The best shape of cluster for the spinless t–V model on the body-centred cubic lattice at n = 2/5

Spinless fermions move on an infinite three-dimensional lattice. The bond vectors, in the lattice basis, are (1,0,0), (0,1,0), (0,0,1), (1,1,1). Each site has eight bonds.

  H = Σ_bonds [−t T_ij + V n_i n_j],

with T_ij = c†_i c_j + h.c. and n_i = c†_i c_i. Here t = 1 and V = 2. There are n = 2/5 fermions per site, and e is the ground-state energy per site.

Which of these clusters of eight sites gives the highest lower bound on e? Sites are named by position, so 100 is the site at (1,0,0).
  (a) 010 011 021 101 111 112 211 222
  (b) 000 011 101 110 111 112 121 211
  (c) 000 001 010 101 111 122 211 222
  (d) 000 001 010 012 021 112 121 122
  (e) 000 001 010 012 110 112 121 122
  (f) 010 011 012 101 111 211 212 222
  (g) 000 001 010 011 101 111 112 212
  (h) 000 001 011 012 101 111 112 122
  (i) 000 001 010 011 100 101 110 111

Bounds are rounded outwards (lower ones down, upper ones up). Gaps come from the printed numbers.

Averaging a ground state over the lattice's symmetries keeps its energy and gives equivalent terms equal means. So if a cluster operator h has the same total coefficient, for each type of term, as one cell of H − μ Σ n_i, then e − 0.4μ = ⟨h⟩, which is at least the lowest level λ of h over all sectors of particle number. Each bound has its own best μ, and a cluster's means refer to a mixture of the lowest states of h with the right density. A cell has four bonds, so with the sites numbered as listed, equal weights are:
cluster | bonds | shape | weight of a bond | of a site
(a) | 12 23 25 45 56 57 58 | tree | 4/7 | 1/8
(b) | 15 25 35 45 56 57 58 | star | 4/7 | 1/8
(c) | 12 13 15 24 45 57 58 68 | 4-ring, four dangling sites | 1/2 | 1/8
(d) | 12 13 26 37 46 57 68 78 | 6-ring, two dangling sites | 1/2 | 1/8
(e) | 12 13 26 35 37 46 68 78 | 6-ring, two dangling sites | 1/2 | 1/8
(f) | 12 23 25 45 47 56 58 67 78 | three 4-rings, three dangling sites | 4/9 | 1/8
(g) | 12 13 16 24 25 27 34 46 56 58 67 78 | ten 4-rings | 1/3 | 1/8
(h) | 12 16 23 25 27 34 36 38 47 56 67 78 | eleven 4-rings | 1/3 | 1/8
(i) | 12 13 15 18 24 26 34 37 48 56 57 68 78 | twelve 4-rings | 4/13 | 1/8

Upper bounds come from trial states. Uncorrelated sites, filled at random, have energy 1.28. A Hartree–Fock state in a doubled cell (densities that differ by up to 0.70 on equivalent sites) gives e ≤ −0.3241. Separate rods holding 2/3 of the bonds, in matrix-product states of bond dimension 50, give e ≤ 0.0782. A gap is the distance from a lower bound to −0.3241, relative to the energy 1.28 + 0.3241 = 1.6041 gained over the uncorrelated sites.

Each bound is at its best μ. N lists the particle numbers in one optimal mixture, with uncertified probabilities.
cluster | equal weights | optimized weights | gap | N | seconds
(a) | −1.5450 | −1.2622 | 58% | 2 (0.49), 3 (0.17), 5 (0.34) | 0.1
(b) | −1.0744 | −1.0531 | 45% | 1 (0.63), 7 (0.37) | 0.5
(c) | −1.7854 | −1.3567 | 64% | 2 (0.21), 3 (0.38), 4 (0.41) | 0.2
(d) | −1.8704 | −1.6920 | 85% | 3 (0.90), 5 (0.10) | 0.2
(e) | −1.8207 | −1.6726 | 84% | 2 (0.286), 3 (0.227), 4 (0.487) | 0.1
(f) | −1.3742 | −1.1514 | 52% | 2 (0.212), 3 (0.375), 4 (0.413) | 0.2
(g) | −1.0399 | −0.9066 | 36% | 2 (0.33), 3 (0.14), 4 (0.53) | 0.1
(h) | −1.0658 | −0.8726 | 34% | 2 (0.327), 3 (0.146), 4 (0.527) | 0.1
(i) | −1.0269 | −0.8744 | 34% | 2 (0.085), 3 (0.630), 4 (0.285) | 0.1

Cluster (h) is best after optimization, while with equal weights (i) is best. More bonds do not settle it: (i) has 13, against 12 in (h). Reweighting helps (c) most, by 0.4287.

The weights of (d), at μ = 2.72, round to
  h = −0.35(T_12 + T_13)/2 − 1.5(T_26 + T_37)/2 − 0.8(T_46 + T_57)/2 − 1.35(T_68 + T_78)/2 + 1.21(n_1 n_2 + n_1 n_3)/2 + 1.67(n_2 n_6 + n_3 n_7)/2 + 2.06(n_4 n_6 + n_5 n_7)/2 + 3.06(n_6 n_8 + n_7 n_8)/2 − 0.02 n_1 − 0.2(n_2 + n_3)/2 − 0.73(n_4 + n_5)/2 − 0.88(n_6 + n_7)/2 − 0.89 n_8.
With 0, 1, 2, … fermions the lowest levels are about 0.00, −1.84, −2.764, −2.780, −2.782, −2.782, −1.62, 1.48, 5.28. The proved minimum gives e ≥ −2.7820 + 2.72 × 0.4 = −1.6940. A separate certificate, not shown, has less rounded coefficients, and its own minimum over all particle numbers gives −1.6920.

The weights of (i), at μ = 1.98, round to
  h = −1.93(T_12 + T_13 + T_15 + T_48 + T_68 + T_78)/6 − 0.48 T_18 − 1.59(T_24 + T_26 + T_34 + T_37 + T_56 + T_57)/6 + 4(n_1 n_2 + n_1 n_3 + n_1 n_5 + n_4 n_8 + n_6 n_8 + n_7 n_8)/6 + 0.89 n_1 n_8 + 3.11(n_2 n_4 + n_2 n_6 + n_3 n_4 + n_3 n_7 + n_5 n_6 + n_5 n_7)/6 − 1.3(n_1 + n_8)/2 − 0.68(n_2 + n_3 + n_4 + n_5 + n_6 + n_7)/6.
The levels are about 0.00, −1.49, −1.666, −1.667, −1.666, −0.20, 1.30, 2.97, 6.02. The proved minimum gives e ≥ −1.6669 + 1.98 × 0.4 = −0.8749. A separate certificate with less rounded coefficients gives −0.8744.

For (h), at μ = 2.12, h is the sum over rows of the coefficient times the average of the operators.
operators | equal share | mean at equal shares (uncertified) | optimized coefficient, rounded
T_ij, total −4:
  T_12, T_16, T_25, T_34, T_38, T_47, T_56, T_78 | 2/3 | 0.43 | −2.12
  T_23, T_27, T_36, T_67 | 1/3 | 0.15 | −1.88
n_i n_j, total 8:
  n_1 n_2, n_1 n_6, n_2 n_5, n_3 n_4, n_3 n_8, n_4 n_7, n_5 n_6, n_7 n_8 | 2/3 | 0.04 | 3.56
  n_2 n_3, n_2 n_7, n_3 n_6, n_6 n_7 | 1/3 | 0.02 | 4.44
n_i, total −2.12:
  n_1, n_4, n_5, n_8 | 1/2 | 0.63 | −0.29
  n_2, n_3, n_6, n_7 | 1/2 | 0.17 | −1.83
The levels are about 0.00, −1.58, −1.720, −1.720, −1.721, −1.03, −0.06, 2.19, 5.88. The proved minimum gives e ≥ −1.7207 + 2.12 × 0.4 = −0.8727. A separate certificate with less rounded coefficients gives −0.8726. Equal weights let ⟨n_1⟩ exceed ⟨n_2⟩ by 0.46, and the optimum brings both to about 0.40.

The gap 0.5485 of (h) splits among the terms of H by the difference of their uncertified means:
term | coefficient per site | mean in the bound | in the best trial state | part of the gap
T_ij | −4 | 0.2949 | 0.1455 | 0.598
n_i n_j | 8 | 0.0384 | 0.0323 | −0.049

Two shapes can share H, each adding its own λ. Pairing (h) with (i) gives −0.8712, and pairing it with (a), (b), (c), (d), (e), (f) or (g) gains nothing at this precision.

Result: −0.8712 ≤ e ≤ −0.3241, a gap of 34%. The lower bound comes from pairing (h) with (i), by a separate certificate that is not shown.

With V set to zero, the optimized bounds become (a) −1.7528, (b) −1.4814, (c) −1.9574, (d) −2.2176, (e) −2.1975, (f) −1.6330, (g) −1.4143, (h) −1.4143 and (i) −1.5523, so now (g) and (h) tie for best.